A donor with mass ratio 0.5 in a cavity of radius 4, odd in z: a lower bound from the local energy, built term by term

An electron moves at distance r from a charge 1 fixed at the origin, and at distance ρ from the z axis. Its mass is 0.5 along z and 1 across, so throughout, the z terms of ∇² and of products of gradients are divided by 0.5. A hard wall confines it to r ≤ 4. E is the lowest level with angular momentum 0 about the z axis that is odd in z. In the crystal's effective atomic units
  H = −∇²/2 + V, with V = −1/r.
A large variational calculation gives E ≈ 0.52072 (computed). The task is to prove a lower bound without a basis set.

The configurations are 0 ≤ ρ ≤ r ≤ 4. The lowest state is unique and has no nodes beyond those that its symmetry forces, so it is χ times a function of r and ρ, where χ = z. As ∇²χ = 0, ∇²(χf) = χΔf, where Δf = ∇²f + 2∇χ·∇f/χ. Then
  |∇r|² = 2 − ρ²/r², |∇ρ|² = 1, ∇r·∇ρ = ρ/r, Δr = 6/r + ρ²/r³, Δρ = 1/ρ.

The local energy of φ = χ exp(−S) is
  W = Hφ/φ = V + ΔS/2 − |∇S|²/2.
For any state ψ of this form, integration by parts gives ⟨ψ|H − W|ψ⟩ = ∫|∇ψ − ψ∇φ/φ|²/2 ≥ 0, so E ≥ inf W (Barta's inequality). Here S must be finite inside the region. It may have cusps, but no kink across a surface, which would add a delta function to W. W is concave in the coefficients of S, so optimizing them is a convex problem with one constraint for each configuration, and only a few constraints are active. Adding a multiple of f to S changes W at the rate Δf/2 − ∇S·∇f. It can raise the best bound by at most its coefficient times the sum of these rates, weighted by the active constraints' Lagrange multipliers. Limits are for ε → 0⁺. Where W diverges, the constraint is that its leading coefficient is not negative, and the rates are those of that coefficient. The rates use the printed coefficients. Multipliers and optimized values are only computed. The multipliers add up to 1, apart from those where W diverges, and negligible ones are left out. “Proved” means that W ≥ the bound, with its denominators cleared, was verified rigorously for all configurations by Bernstein subdivision. Proved bounds are rounded down, and the gaps and their percentages come from the bounds and E as printed.

Start with S = αr + β ln(16 − r²), for which
  W = (3α − 1)/r + αρ²/(2r³) − 8β/(16 − r²) − 4βr²/(16 − r²)² + 2βρ²/(16 − r²)² − (α − 2βr/(16 − r²))² + ρ²(α − 2βr/(16 − r²))²/(2r²).
With β = −1 and α = 0.4, E ≥ 0.329 is proved, which leaves a gap of 0.19 to the computed E.
At the optimum, the active constraints are:
  (1) r = 2.08, ρ = 0 (along the axis): multiplier 1
  (2) r = 4 − ε, ρ = 0 (at the wall, along the axis): ε²W → −β² − β, multiplier 0.3
Constraint (1) lies on ρ = 0, where
  W = (3α − 1)/r − 8β/(16 − r²) − 4βr²/(16 − r²)² − (α − 2βr/(16 − r²))².

Each new term comes from a scan of simple ones, with constants sized from the variational wave function. Every candidate in turn is added, with all the coefficients roughly optimized, and one is picked by how much of the gap it closes, with a penalty for a long Δf. The other candidates shown are sampled afterwards, favouring those that gain, but leaving out any that beat it or nearly tie. Pairs of the candidates shown are tried too, though some may be skipped. A pair is kept only if it looks clearly better than those tried that include the term picked and have no tiny coefficient. The search also tries dropping a term that it added earlier, or changing any constant in it. These tries are reported only when they are adopted.

Round 1. About 70 candidates are tried for a term γf, including these:
  f = ρ², Δf = 4.
  f = ρ²/(20 + r²), Δf = 4/(20 + r²) − 24ρ²/(20 + r²)² + 16r²ρ²/(20 + r²)³ − 8ρ⁴/(20 + r²)³.
  f = ρ⁶, Δf = 36ρ⁴.
  f = ρ⁴/r³, Δf = 16ρ²/r³ − 18ρ⁴/r⁵ − 15ρ⁶/r⁷.
With all the coefficients optimized again:
  f | rates at (1), (2) | weighted sum | best γ | bound
  ρ² | 2, 0 | 2 | 0.061 | 0.460
  ρ²/(20 + r²) | 0.082, 0 | 0.082 | 1.4 | 0.449
  ρ⁶ | 0, 0 | 0 | no gain (meaning under about 1% of what is left to gain)
  ρ⁴/r³ | 0, 0 | 0 | no gain
Keep ρ², so that S = αr + β ln(16 − r²) + γρ².
With γ = 0.062, β = −1 and α = 0.35, E ≥ 0.458 is proved, which leaves a gap of 0.063.
At the optimum, the active constraints are:
  (1) r = 2, ρ = 0 (along the axis): W = −α² + 2αβ/3 − β²/9 + 3α/2 − 7β/9 + 2γ − 1/2, multiplier 0.79
  (2) r = 3, ρ = 3 (perpendicular to the axis): multiplier 0.21
  (3) r = 4 − ε, ρ = 0 (at the wall, along the axis): ε²W → −β² − β, multiplier 0.28
Constraint (2) lies on r = ρ, where
  W = (7α − 2)/(2ρ) + 2γ − 8β/(16 − ρ²) − 2βρ²/(16 − ρ²)² − (α + 2γρ − 2βρ/(16 − ρ²))²/2.

Round 2. About 70 candidates are tried for a term δf, including these:
  f = ρ⁴/(1 + r)³, Δf = 16ρ²/(1 + r)³ − 42ρ⁴/(r(1 + r)⁴) − 3ρ⁶/(r³(1 + r)⁴) − 12ρ⁶/(r²(1 + r)⁵) + 24ρ⁴/(1 + r)⁵.
  f = r²ρ²/(2 + r²), Δf = 4(4r² + 24ρ² + 4r⁴ + 4r²ρ² + 4ρ⁴ + r⁶)/(2 + r²)³.
  f = ρ³/(5 + r)², Δf = 9ρ/(5 + r)² − 24ρ³/(r(5 + r)³) − 2ρ⁵/(r³(5 + r)³) − 6ρ⁵/(r²(5 + r)⁴) + 12ρ³/(5 + r)⁴.
  f = ρ⁴/(1 + r), Δf = 16ρ²/(1 + r) − 14ρ⁴/(r(1 + r)²) − ρ⁶/(r³(1 + r)²) − 2ρ⁶/(r²(1 + r)³) + 4ρ⁴/(1 + r)³.
  f = ρ⁴/(2 + r)³, Δf = 16ρ²/(2 + r)³ − 42ρ⁴/(r(2 + r)⁴) − 3ρ⁶/(r³(2 + r)⁴) − 12ρ⁶/(r²(2 + r)⁵) + 24ρ⁴/(2 + r)⁵.
  f = r³, Δf = 30r − 3ρ²/r.
With all the coefficients optimized again:
  f | rates at (1), (2), (3) | weighted sum | best δ | bound
  ρ⁴/(1 + r)³ | 0, −1.9, 0 | −0.40 | −0.041 | 0.472
  r²ρ²/(2 + r²) | 1.3, −6.2, 0 | −0.28 | −0.030 | 0.465
  ρ³/(5 + r)² | 0, −0.50, 0 | −0.11 | −0.19 | 0.474
  ρ⁴/(1 + r) | 0, −28, 0 | −5.9 | −0.0029 | 0.471
  ρ⁴/(2 + r)³ | 0, −0.99, 0 | −0.21 | −0.084 | 0.473
  r³ | 14, −2.1, 0 | 11 | 0.0034 | 0.491
Keep r³, so that S = αr + β ln(16 − r²) + γρ² + δr³.
With δ = 0.0034, γ = 0.056, β = −1 and α = 0.336, E ≥ 0.49 is proved, which leaves a gap of 0.031.
At the optimum, the active constraints are:
  (1) r = 1.7, ρ = 0 (along the axis): multiplier 0.8
  (2) r = 3.33, ρ = 3.33 (perpendicular to the axis): multiplier 0.14
  (3) r = 3.55, ρ = 0 (along the axis): multiplier 0.06

Round 3. About 70 candidates are tried for a term ηf, including these:
  f = rρ²/(20 + r²), Δf = 4r/(20 + r²) + 10ρ²/(r(20 + r²)) + ρ⁴/(r³(20 + r²)) − 32rρ²/(20 + r²)² + 4ρ⁴/(r(20 + r²)²) + 16r³ρ²/(20 + r²)³ − 8rρ⁴/(20 + r²)³.
  f = ρ⁴/(5 + r)³, Δf = 16ρ²/(5 + r)³ − 42ρ⁴/(r(5 + r)⁴) − 3ρ⁶/(r³(5 + r)⁴) − 12ρ⁶/(r²(5 + r)⁵) + 24ρ⁴/(5 + r)⁵.
  f = ρ²/r, Δf = 4/r − 6ρ²/r³ − 3ρ⁴/r⁵.
  f = ρ⁴, Δf = 16ρ².
  f = rρ²/(2 + r²), Δf = 4r/(2 + r²) + 10ρ²/(r(2 + r²)) + ρ⁴/(r³(2 + r²)) − 32rρ²/(2 + r²)² + 4ρ⁴/(r(2 + r²)²) + 16r³ρ²/(2 + r²)³ − 8rρ⁴/(2 + r²)³.
  f = r²/(2 + r²), Δf = 16(4 + ρ²)/(2 + r²)³.
With all the coefficients optimized again:
  f | rates at (1), (2), (3) | weighted sum | best η | bound
  rρ²/(20 + r²) | 0.15, −1.5, 0.22 | −0.077 | −0.24 | 0.5015
  ρ⁴/(5 + r)³ | 0, −0.39, 0 | −0.055 | −0.39 | 0.4943
  ρ²/r | 1.2, −2.9, 0.56 | 0.59 | 0.037 | 0.5062
  ρ⁴ | 0, −230, 0 | −32 | −0.00063 | 0.4946
  rρ²/(2 + r²) | 0.70, −2.8, 0.49 | 0.20 | 0.048 | 0.4975
  r²/(2 + r²) | −0.082, −0.12, −0.33 | −0.10 | −0.012 | 0.4922
Keep ρ²/r, so that S = αr + β ln(16 − r²) + γρ² + δr³ + ηρ²/r.
With η = 0.037, δ = 0.0038, γ = 0.0436, β = −0.999 and α = 0.319, E ≥ 0.5055 is proved, which leaves a gap of 0.015.
At the optimum, the active constraints are:
  (1) r = 1.7, ρ = 0 (along the axis): multiplier 0.56
  (2) r = 2.53, ρ = 2.53 (perpendicular to the axis): multiplier 0.34
  (3) r = 3.5, ρ = 0 (along the axis): multiplier 0.1

Round 4. About 60 candidates are tried for a term ζf, including these:
  f = ρ⁴/(r³(5 + r)), Δf = 16ρ²/(r³(5 + r)) − 18ρ⁴/(r⁵(5 + r)) − 15ρ⁶/(r⁷(5 + r)) − 2ρ⁴/(r⁴(5 + r)²) − 7ρ⁶/(r⁶(5 + r)²) + 4ρ⁴/(r³(5 + r)³) − 2ρ⁶/(r⁵(5 + r)³).
  f = ρ²/(20 + r²).
  f = ρ³/r², Δf = 9ρ/r² − 12ρ³/r⁴ − 8ρ⁵/r⁶.
  f = ρ²/(3 + ρ), Δf = 4/(3 + ρ) − 5ρ/(3 + ρ)² + 2ρ²/(3 + ρ)³.
  f = ρ³/r, Δf = 9ρ/r − 8ρ³/r³ − 3ρ⁵/r⁵.
  f = ρ⁴/(1 + r)², Δf = 16ρ²/(1 + r)² − 28ρ⁴/(r(1 + r)³) − 2ρ⁶/(r³(1 + r)³) − 6ρ⁶/(r²(1 + r)⁴) + 12ρ⁴/(1 + r)⁴.
  f = ρ⁴/r², Δf = 16ρ²/r² − 16ρ⁴/r⁴ − 8ρ⁶/r⁶.
With all the coefficients optimized again:
  f | rates at (1), (2), (3) | weighted sum | best ζ | bound
  ρ⁴/(r³(5 + r)) | 0, −0.62, 0 | −0.21 | −0.049 | 0.5147
  ρ²/(20 + r²) | 0.0874, −0.196, 0.0620 | −0.011 | −0.27 | 0.5085
  ρ³/r² | 0, −3.4, 0 | −1.2 | −0.012 | 0.5151
  ρ²/(3 + ρ) | 0.67, −0.64, 0.67 | 0.22 | 0.070 | 0.5143
  ρ³/r | 0, −7.0, 0 | −2.4 | −0.0056 | 0.5164
  ρ⁴/(1 + r)² | 0, −4.5, 0 | −1.5 | −0.0084 | 0.5149
  ρ⁴/r² | 0, −10, 0 | −3.4 | −0.0037 | 0.5151
Keep ρ³/r, so that S = αr + β ln(16 − r²) + γρ² + δr³ + ηρ²/r + ζρ³/r.
With ζ = −0.0056, η = 0.041, δ = 0.004, γ = 0.0487, β = −0.997 and α = 0.315, E ≥ 0.5162 is proved, which leaves a gap of 0.0045.

In all, S = 0.315r − 0.997 ln(16 − r²) + 0.0487ρ² + 0.004r³ + 0.041ρ²/r − 0.0056ρ³/r
gives E ≥ 0.5162. The gap is 2.4% of the first one. Optimized, all the terms give 0.5164, and leaving out one that was added earlier would give:
  without ρ²: 0.435
  without r³: 0.474
  without ρ²/r: 0.495